Ising model on the fcc lattice, with J₁, J₂, J₃, J₅ and h

The infinite fcc lattice consists of the integer points (x, y, z) with x + y + z even, with metric R² = x² + y² + z². Each site has a spin σ = ±1, and H = Σ J σᵢσⱼ − Σ h σᵢ, counting each pair once, with couplings labelled by symmetry class.

class | R² | example | pairs per site
1 | 2 | (0,0,0) to (1,1,0) | 6
2 | 4 | (0,0,0) to (2,0,0) | 3
3 | 6 | (0,0,0) to (2,1,1) | 12
5 | 10 | (0,0,0) to (3,1,0) | 12

Bound the ground-state energy per site, E₀, for (J₁, J₂, J₃, J₅, h) = (−6, 2, 1, 1, 3), (4, −3, 1, 2, 41), (12, 6, −4, −2, 45) and (6, 5, 3, 1, 126).

With spatial averages M = ⟨σ⟩ and C = ⟨σᵢσⱼ⟩, the energy per site is E = 6J₁C₁ + 3J₂C₂ + 12J₃C₃ + 12J₅C₅ − hM. An inequality that holds in every state of a small cluster can be averaged over all the cluster's symmetry images. That makes it a linear constraint on these moments in any configuration, periodic or not. Below, a, b, c, … are the values on a cluster's sites, in order, and brackets give the classes of their pairs. Each step adds a constraint that the last optimum violates, and minimizes E again. The steps were picked from a wider search, with the final certificate known.

For (−6, 2, 1, 1, 3), E = −3M − 36C₁ + 6C₂ + 12C₃ + 12C₅. Term by term, E ≥ −69 at the moments (M, C₁, C₂, C₃, C₅) = (1, 1, −1, −1, −1).
On the pair a (0,0,0), b (3,1,0) [in class 5], L₁ = ⟨(1−a)(1−b)⟩ = 1 − 2M + C₅ ≥ 0. It was −2 at the last optimum; now linear programming gives E ≥ −66 at (0, 1, −1, −1, −1).
On the triangle a (0,0,0), b (1,1,0), c (−1,0,1) [ab, ac in class 1; bc in 3], ⟨(b+c−a)²⟩ = 3 − 4C₁ + 2C₃ ≥ 1, as the sum is odd, so L₂ = 1 − 2C₁ + C₃ ≥ 0. It was −2; now E ≥ −42 at (0, 1, −1, 1, −1).
On (0,0,0), (2,0,0), (1,1,0) [ac, bc in 1; ab in 2], (a+b−c)² ≥ 1 gives L₃ = 1 − 2C₁ + C₂ ≥ 0. It was −2; now E ≥ −30 at (0, 1, 1, 1, −1).
On (0,0,0), (3,1,0), (1,0,1) [ac in 1; bc in 3; ab in 5], (a+b−c)² ≥ 1 gives L₄ = 1 − C₁ − C₃ + C₅ ≥ 0. It was −2, but (0, 1/3, −1/3, −1/3, −1) still reaches −30.
On (0,0,0), (3,1,0), (0,2,0) [ac in 2; ab, bc in 5], (a+b+c)² ≥ 1 gives L₅ = 1 + C₂ + 2C₅ ≥ 0. It was −4/3; now E ≥ −99/4 at (1/4, 1/2, 0, 0, −1/2).
On a (0,0,0), b (1,1,0), c (3,1,0), d (0,2,0) [ab, bd in 1; ad, bc in 2; ac, cd in 5], ⟨(a−b+c+d−1)²⟩ = 5 − 4M − 4C₁ + 4C₅ ≥ 1, so L₆ = 1 − M − C₁ + C₅ ≥ 0. It was −1/4; now E ≥ −24 at (0, 1/2, 0, 0, −1/2).
The certificate is E + 24 = (27/2)L₂ + (9/4)L₃ + (3/2)L₄ + (15/4)L₅ + 3L₆, in which no term is negative. From above, a search of periodic cells suggests σ = −1 only where x + y − z ≡ 0, 2 mod 8 (4-site cell). Per cell 6 of 24, 6 of 12, 24 of 48 and 36 of 48 pairs are antiparallel, which matches the optimum, so E₀ = −24.
Relative to the ordering energy (a uniformly random configuration’s energy minus this one’s), 24, the gap went 188%, 175%, 75%, 25%, 25%, 3.1%, 0, and dropping one constraint reopens it to 113% (L₂), 13% (L₃), 13% (L₄), 25% (L₅) or 3.1% (L₆). For general couplings the multipliers are (12J₃ + 6J₅ − 3J₁ − 3J₂ − h)/2 on L₂, (9J₂ + h − 3J₁ − 12J₃ − 18J₅)/4 on L₃, (6J₅ − 3J₁ − 3J₂ − 12J₃ − h)/2 on L₄, (3J₁ + 3J₂ + 12J₃ + 18J₅ − h)/4 on L₅ and h on L₆. Varying h alone, the proof holds for 0 ≤ h ≤ 6.

For (4, −3, 1, 2, 41), E = −41M + 24C₁ − 9C₂ + 12C₃ + 24C₅. With L₁ to L₆, E ≥ −69 at (0, −1, 1, −1, −1).
On (1,2,−1), (0,0,0), (2,1,1) [all pairs in class 3], (a+b+c)² ≥ 1 gives L₇ = 1 + 3C₃ ≥ 0. It was −2; now E ≥ −61 at (0, −1, 1, −1/3, −1).
On (0,0,0), (3,1,0), (0,1,1) [ac in 1; ab, bc in 5], (a+b+c)² ≥ 1 gives L₈ = 1 + C₁ + 2C₅ ≥ 0. It was −2; now E ≥ −115/2 at (1/2, −1, 1, −1/3, 0).
On (0,0,0), (1,1,0) [in class 1], L₉ = ⟨(1−a)(1−b)⟩ = 1 − 2M + C₁ ≥ 0. It was −1; now E ≥ −128/3 at (1/3, −1/3, 1, −1/3, −1/3).
On the tetrahedron a (0,0,0), b (3,1,0), c (3,0,1), d (0,1,1) [ad, bc in 1; ab, ac, bd, cd in 5], ⟨(a+b+c+d−1)²⟩ = 5 − 8M + 4C₁ + 8C₅ ≥ 1, so L₁₀ = 1 − 2M + C₁ + 2C₅ ≥ 0. It was −2/3; now E ≥ −37 at (0, −1, 1, −1/3, 0).
On the regular tetrahedron a (0,0,0), b (1,1,0), c (1,0,1), d (0,1,1) [all pairs in class 1], ⟨(a+b+c+d−1)²⟩ = 5 − 8M + 12C₁ ≥ 1, so L₁₁ = 1 − 2M + 3C₁ ≥ 0. It was −2; now E ≥ −67/2 at (1/2, 0, 1, −1/3, 0).
On (0,0,0), (2,1,1) [in class 3], L₁₂ = ⟨(1−a)(1−b)⟩ = 1 − 2M + C₃ ≥ 0. It was −1/3; now E ≥ −32 at (1/3, −1/9, 1, −1/3, −1/9).
On the tetrahedron a (1,−1,0), b (0,2,0), c (−1,0,1), d (2,1,1) [ac, ad, bc, bd in 3; ab, cd in 5], ⟨(a+b+c+d−1)²⟩ = 5 − 8M + 8C₃ + 4C₅ ≥ 1, so L₁₃ = 1 − 2M + 2C₃ + C₅ ≥ 0. It was −4/9; now E ≥ −59/2 at (1/2, 0, 1, 0, 0).
The certificate is E + 59/2 = (147/16)L₁₀ + (79/16)L₁₁ + (3/4)L₁₂ + (45/8)L₁₃ + 9(1 − C₂). Take σ = −1 only at (0,0,0), with periods (2,0,0), (0,2,0), (0,0,2) (4-site cell, L1₂ order). Per cell 12 of 24, 0 of 12, 24 of 48 and 24 of 48 pairs are antiparallel, which matches the optimum, so E₀ = −59/2.
Relative to the ordering energy, 59/2, the gap went 134%, 107%, 95%, 45%, 25%, 14%, 8.5%, 0, and dropping one constraint reopens it to 17% (L₁₀), 25% (L₁₁) or 8.5% (L₁₃). Dropping just L₁₂ costs nothing. The simpler choice of σ = −1 only where y ≡ 0 mod 2 (2-site cell, L1₀ order) has moments (0, −1/3, 1, −1/3, −1/3), so the certificate's nonzero term is L₁₂ = 2/3, and it lies (3/4)·(2/3) = 1/2 above the lower bound.

For (12, 6, −4, −2, 45), E = −45M + 72C₁ + 18C₂ − 48C₃ − 24C₅. With L₁ to L₁₃, E ≥ −117 at (−1, −1, −1, 1, 1).
On the regular octahedron a (1,0,−1), b (1,−1,0), c (0,0,0), d (2,0,0), e (1,1,0), f (1,0,1) [ab, ac, ad, ae, bc, bd, bf, ce, cf, de, df, ef in 1; af, be, cd in 2], ⟨(a+b+c+d+e+f−1)²⟩ = 7 − 12M + 24C₁ + 6C₂ ≥ 1, so L₁₄ = 1 − 2M + 4C₁ + C₂ ≥ 0. It was −2; now E ≥ −477/5 at (3/5, 1/5, −3/5, 1, 1).
On a (1,−1,0), b (0,0,0), c (2,0,0), d (1,1,0), e (1,0,1) [ab, ac, ae, bd, be, cd, ce, de in 1; ad, bc in 2], ⟨(a+b+c+d+e−2)²⟩ = 9 − 20M + 16C₁ + 4C₂ ≥ 1, so L₁₅ = 2 − 5M + 4C₁ + C₂ ≥ 0. It was −4/5; now E ≥ −93 at (1/3, −1/9, 1/9, 1, 1).
On a (1,0,−1), b (0,1,−1), c (0,0,0), d (3,1,0), e (2,2,0), f (1,3,0), g (1,0,1), k (0,1,1) [ab, ac, bc, cg, ck, de, ef, gk in 1; ag, bk in 2; ad, ae, ak, be, bf, bg, dg, eg, ek, fk in 3; ce, df in a further class 4, with R² = 8; af, bd, cd, cf, dk, fg in 5], ⟨(a+b+c−d−e−f+g+k−1)²⟩ = 9 − 4M + 16C₁ + 4C₂ − 12C₃ − 12C₅ ≥ 1, so L₁₆ = 2 − M + 4C₁ + C₂ − 3C₃ − 3C₅ ≥ 0. It was −14/3; now E ≥ −381/8 at (3/8, 1/8, −5/8, 11/16, −3/16).
On a (1,0,−1), b (0,1,−1), c (1,−1,0), d (2,0,0), e (−1,1,0), f (0,2,0), g (1,0,1), k (0,1,1), add these lines, whose means follow the arrows:
  −(c + d + e + f) → −4M
  ac + ad + be + bf + cd + cg + dg + ef + ek + fk − (ab + gk) → 8C₁
  ag + bk → 2C₂
  −(ae + af + bc + bd + ck + dk + eg + fg) − 2(ak + bg) → −12C₃
Over 2⁸ states the least sum is −6, so L₁₇ = 3 − 2M + 4C₁ + C₂ − 6C₃ ≥ 0. It was −2; now E ≥ −119/3 at (1/3, −1/9, 1/9, 1/3, 1/9).
The certificate is E + 119/3 = (1/3)L₁₄ + (17/3)L₁₅ + 8L₁₆ + 4L₁₇. Take σ = −1 only where x − z ≡ 0 mod 3 (3-site cell). Per cell 10 of 18, 4 of 9, 12 of 36 and 16 of 36 pairs are antiparallel, which matches the optimum, so E₀ = −119/3.
Relative to the ordering energy, 119/3, the gap went 195%, 141%, 134%, 20%, 0, and dropping one constraint reopens it to 0.84% (L₁₄), 11% (L₁₅), 54% (L₁₆) or 20% (L₁₇). For general couplings the multipliers are 2J₁ − 4J₂ on L₁₁, (4J₁ + 7J₂ + 6J₃ + 10J₅ − h)/3 on L₁₄, (2J₂ + h − 4J₁ − 4J₅)/3 on L₁₅, −4J₅ on L₁₆ and 2J₅ − 2J₃ on L₁₇. Varying h alone, the proof holds for 28 ≤ h ≤ 46.

For (6, 5, 3, 1, 126), E = −126M + 36C₁ + 15C₂ + 36C₃ + 12C₅. With L₁ to L₁₇, E ≥ −123/2 at (1/2, 1/4, −1/2, 0, 0).
On (0,0,0), (2,0,0) [in class 2], L₁₈ = ⟨(1−a)(1−b)⟩ = 1 − 2M + C₂ ≥ 0. It was −1/2; now E ≥ −117/2 at (1/2, 1/8, 0, 0, 0).
On a (0,0,0), b (2,0,0), c (1,1,0), d (0,−1,1), e (2,−1,1), f (1,1,2) [ac, ad, bc, be in 1; ab, cf, de in 2; ae, af, bd, bf, cd, ce, df, ef in 3], ⟨(a+b+c+d+e+f−3)²⟩ = 15 − 36M + 8C₁ + 6C₂ + 16C₃ ≥ 1, so L₁₉ = 7 − 18M + 4C₁ + 3C₂ + 8C₃ ≥ 0. It was −3/2; now E ≥ −213/4 at (1/2, 0, 1/2, 1/16, 0).
On a (1,0,−1), b (0,1,−1), c (−1,−1,0), d (1,−1,0), e (0,0,0), f (2,0,0), g (1,0,1), k (0,1,1), add:
  −3(a + b + c + d + e + f + g + k) → −24M
  ab + ad + ae + af + be + ce + de + df + dg + eg + ek + fg + gk → 13C₁
  ag + bk + cd + ef → 4C₂
  ac + ak + bc + bd + bf + bg + cg + ck + dk + fk → 10C₃
  cf → C₅
Over 2⁸ states the least sum is −8, so L₂₀ = 8 − 24M + 13C₁ + 4C₂ + 10C₃ + C₅ ≥ 0. It was −11/8; now E ≥ −157/3 at (37/63, 11/63, 5/21, 17/63, 11/63).
On a (0,1,−1), b (2,1,−1), c (1,−1,0), d (0,0,0), e (2,0,0), f (1,0,1), g (1,2,1), add:
  −4(a + b + c + d + e + f + g) → −28M
  ad + be + cd + ce + cf + df + ef → 7C₁
  ab + de + fg → 3C₂
  ac + ae + af + ag + bc + bd + bf + bg + dg + eg → 10C₃
  cg → C₅
Over 2⁷ states the least sum is −11, so L₂₁ = 11 − 28M + 7C₁ + 3C₂ + 10C₃ + C₅ ≥ 0. It was −40/63; now E ≥ −1773/35 at (11/21, 1/7, 1/21, 26/105, 1/21).
On a (1,1,−2), b (0,0,0), c (2,0,0), d (0,2,0), e (2,2,0), f (1,0,1), g (0,1,1), k (2,1,1), l (1,2,1), add:
  −8(b + c + d + e) − 16(a + f + g + k + l) → −112M
  4(fg + fk + gl + kl) + 2(bf + bg + cf + ck + dg + dl + ek + el) → 32C₁
  4(fl + gk) + bc + bd + ce + de → 12C₂
  2(ab + ac + ad + ae + bk + bl + cg + cl + df + dk + ef + eg) → 24C₃
  4(af + ag + ak + al) → 16C₅
Over 2⁹ states the least sum is −44, so L₂₂ = 11 − 28M + 8C₁ + 3C₂ + 6C₃ + 4C₅ ≥ 0. It was −74/105; now E ≥ −49 at (1/2, 1/6, 0, 1/6, 1/6).
The certificate is E + 49 = (1/6)L₁₈ + (5/6)L₁₉ + (1/3)L₂₀ + L₂₁ + (8/3)L₂₂. Take σ = −1 only at (0,0,0), with periods (1,0,1), (1,2,−1), (−1,2,1) (4-site cell). Per cell 10 of 24, 6 of 12, 20 of 48 and 20 of 48 pairs are antiparallel, which matches the optimum, so E₀ = −49.
Relative to the ordering energy, 49, the gap went 26%, 19%, 8.7%, 6.8%, 3.4%, 0, and dropping one constraint reopens it to 0.029% (L₁₈), 0.53% (L₁₉), 1.4% (L₂₀), 1.2% (L₂₁) or 3.4% (L₂₂). As C₃ = 1/6 − (55/72)L₁₈ + (43/72)L₁₉ − (1/36)L₂₀ − (5/12)L₂₁ + (1/9)L₂₂, any configuration within ε of E₀ has 1/6 − (55/12)ε ≤ C₃ ≤ 1/6 + (43/60)ε.

The searches whose results were kept took 2 s.